A sum of squares for two coupled anharmonic coordinates

(a) A particle in two dimensions has H = −∇² + V with V = 9x⁴ + 9x²y² + y⁴/4 (ħ²/2m = 1). E₀ is its lowest energy. Enclose E₀ between a sum of squares and a Gaussian.
(b) As in (a), with V = 9x⁴ + 9x²y² + y⁴.

Bounds are rounded outwards (lower ones down, upper ones up). Gaps and percentages come from the rounded numbers as printed.

(a) For any real vector field W, H = ΣAᵢ†Aᵢ + U with Aᵢ = ∂ᵢ + Wᵢ and U = V + div W − |W|². So E₀ ≥ min U.

W = (x, y) has div W = 2 and |W|² = x² + y², so
  U = 9x⁴ + 9x²y² + y⁴/4 − x² − y² + 2
    = 9(x² + y²/18 − 1/9)² + (2/9)(y² − 2)² + 8x²y² + x² + 1
and E₀ ≥ 1.

W = (5x/2, y) has div W = 7/2 and |W|² = 25x²/4 + y², so
  U = 9x⁴ + 9x²y² + y⁴/4 − 25x²/4 − y² + 7/2
    = 9(x² + 5y²/36 − 25/72)² + (11/144)(y² − 19/22)² + 13x²y²/2 + 415/176
and E₀ ≥ 415/176 > 2.35.

Upper bound. Let ψ² be Gaussian with variances (α, β) and mean 0, so that its kinetic energy is 1/(4α) + 1/(4β). Here ⟨V⟩ = 27α² + 9αβ + 3β²/4. With α = 1/6 and β = 1/3, E₀ ≤ (3/2 + 3/4) + (3/4 + 1/2 + 1/12) = 43/12 < 3.59.

So 2.35 ≤ E₀ ≤ 3.59, a gap of 36% of the zero-point energy. Numerically (uncertified) E₀ ≈ 3.488. On the same scale the lower bounds 1.00 and 2.35 miss it by 71% and 33%, and the upper by 2.9%.

(b) W = (x, y) has div W = 2 and |W|² = x² + y², so
  U = 9x⁴ + 9x²y² + y⁴ − x² − y² + 2
    = 9(x² + y²/9 − 1/18)² + (8/9)(y² − 1/2)² + 7x²y² + 7/4
and E₀ ≥ 7/4 = 1.75.

W = (7x/3, 4y/3) has div W = 11/3 and |W|² = 49x²/9 + 16y²/9, so
  U = 9x⁴ + 9x²y² + y⁴ − 49x²/9 − 16y²/9 + 11/3
    = 9(x² + 5y²/18 − 49/162)² + (11/36)(y² − 43/99)² + 4x²y² + 2482/891
and E₀ ≥ 2482/891 > 2.78.

Upper bound. Here ⟨V⟩ = 27α² + 9αβ + 3β². With α = 1/6 and β = 1/4, E₀ ≤ (3/2 + 1) + (3/4 + 3/8 + 3/16) = 61/16 < 3.82.

So 2.78 ≤ E₀ ≤ 3.82, a gap of 28% of the zero-point energy. Numerically (uncertified) E₀ ≈ 3.720. On the same scale the lower bounds 1.75 and 2.78 miss it by 53% and 25%, and the upper by 2.7%.